Casimir inequalities for the spin-(½, 3/2, 3/2) Heisenberg bond-alternating diamond chain

Each cell n ∈ ℤ has spins aₙ, bₙ and cₙ of lengths ½, 3/2 and 3/2 (ħ = 1), and

H = Σₙ [2 (aₙ·bₙ + aₙ·cₙ) + 3 (bₙ·aₙ₊₁ + cₙ·aₙ₊₁) − 2 bₙ·cₙ].

Bound the ground-state energy per cell, e, in exact rationals by adding angular momenta.

Bounds and percentage ranges are rounded outwards (lower ends down, upper ends up), but a fraction's decimal after ≈ is rounded to the nearest. The gap and percentages come from the printed bounds.

Averaged over n, let x = ⟨aₙ·bₙ + aₙ·cₙ⟩/2, y = ⟨bₙ·aₙ₊₁ + cₙ·aₙ₊₁⟩/2 and z = ⟨bₙ·cₙ⟩, so that e = 4x + 6y − 2z. A block here is two groups of spins, with one coupling inside each and one between them. The pairs in a group of total length A add up to [A(A + 1) − Σs(s + 1)]/2, and groups of lengths A ≥ B have a scalar product in [−B(A + 1), AB]. A block's lowest level, averaged over its images under the lattice's symmetries, is a linear inequality on the means, and a linear program combines these.

Single bonds give x ≥ −5/4, y ≥ −5/4 and z ≤ 9/4, so e ≥ −5 − 15/2 − 9/2 = −17.

Blocks of three spins:
- a₁·(b₁ + c₁) ≥ −½×(3 + 1), so x ≥ −1 (the last optimum had −5/4).
- a₂·(b₁ + c₁) ≥ −½×(3 + 1), so y ≥ −1 (was −5/4).
Then e = 4x + 6y − 2z ≥ −4 − 6 − 9/2 = −29/2 = −14.5. An optimal point is x = −1, y = −1, z = 9/4.

Blocks of four spins:
- a₂·(b₁ + c₁ + b₂) ≥ −½×(9/2 + 1), so x + 2y ≥ −11/4 (was −3).
- a₂·(c₁ + b₂ + c₂) ≥ −½×(9/2 + 1), so 2x + y ≥ −11/4 (was −3).
Then e = (8/3)(x + 2y) + (2/3)(2x + y) − 2z ≥ −22/3 − 11/6 − 9/2 = −41/3 ≈ −13.6667. An optimal point is x = −11/12, y = −11/12, z = 9/4.

Blocks of five spins:
- a₂·(b₁ + c₁ + b₂ + c₂) ≥ −½×(6 + 1), so x + y ≥ −7/4 (was −11/6).
Then e = 2(x + y) + 2(x + 2y) − 2z ≥ −7/2 − 11/2 − 9/2 = −27/2 = −13.5. An optimal point is x = −3/4, y = −1, z = 9/4. Such blocks of six gain nothing in x, y and z alone.

All two-group blocks of up to six among seven consecutive spins (ordered a₁, b₁, c₁, a₂, …), with 11 unknowns, stay at −27/2.

From above, take products of blocks in which two groups at full length are coupled to their least total spin. The projection theorem gives the moments, and a bond between blocks has their product. Periods of 1, 2 and 3 cells were searched.
- Single spins, repeated every cell: point a₁ up and b₁, c₁ down. Then x = −3/4, y = −3/4 and z = 9/4, so e ≤ −12.
- Pairs: nothing lower was found.
- Up to five spins, repeated every two cells: couple b₁ + c₁ + b₂ + c₂ (spin 6) with a₂ to total spin 11/2, pointing down, so that, for example, ⟨b₁·a₂⟩ = −7/8, ⟨bᶻ₁⟩ = −77/52 and ⟨aᶻ₂⟩ = 11/26; point a₁ up. Then x = (−2×77/104 − 2×7/8)/4 = −21/26, y = (−2×7/8 − 2×77/104)/4 = −21/26 and z = 9/4, so e ≤ −327/26 ≈ −12.5769.

Numerically, locally translation-invariant density matrices on 7 spins certify e ≥ −13.277 (1 s for the best cluster tried), and a matrix-product state of bond dimension 16 certifies e ≤ −13.259 (0.9 s). The gap between the rational bounds −27/2 and −327/26 is 0.923, about 7.0% of |e| ≈ 13.259. By the numerical bounds, the rational lower bound's own error is 24 to 27% of that gap.

The matrix-product state has x = −0.810, y = −0.920 and z = 2.250 (uncertified). Its excess over −27/2 is the sum of each inequality's slack times its multiplier:

inequality | slack | multiplier | product
x + y ≥ −7/4 | 0.020 | 2 | 0.040
x + 2y ≥ −11/4 | 0.100 | 2 | 0.200
z ≤ 9/4 | 0.000 | 2 | 0.000

These products, from the rounded means, add up to 0.240.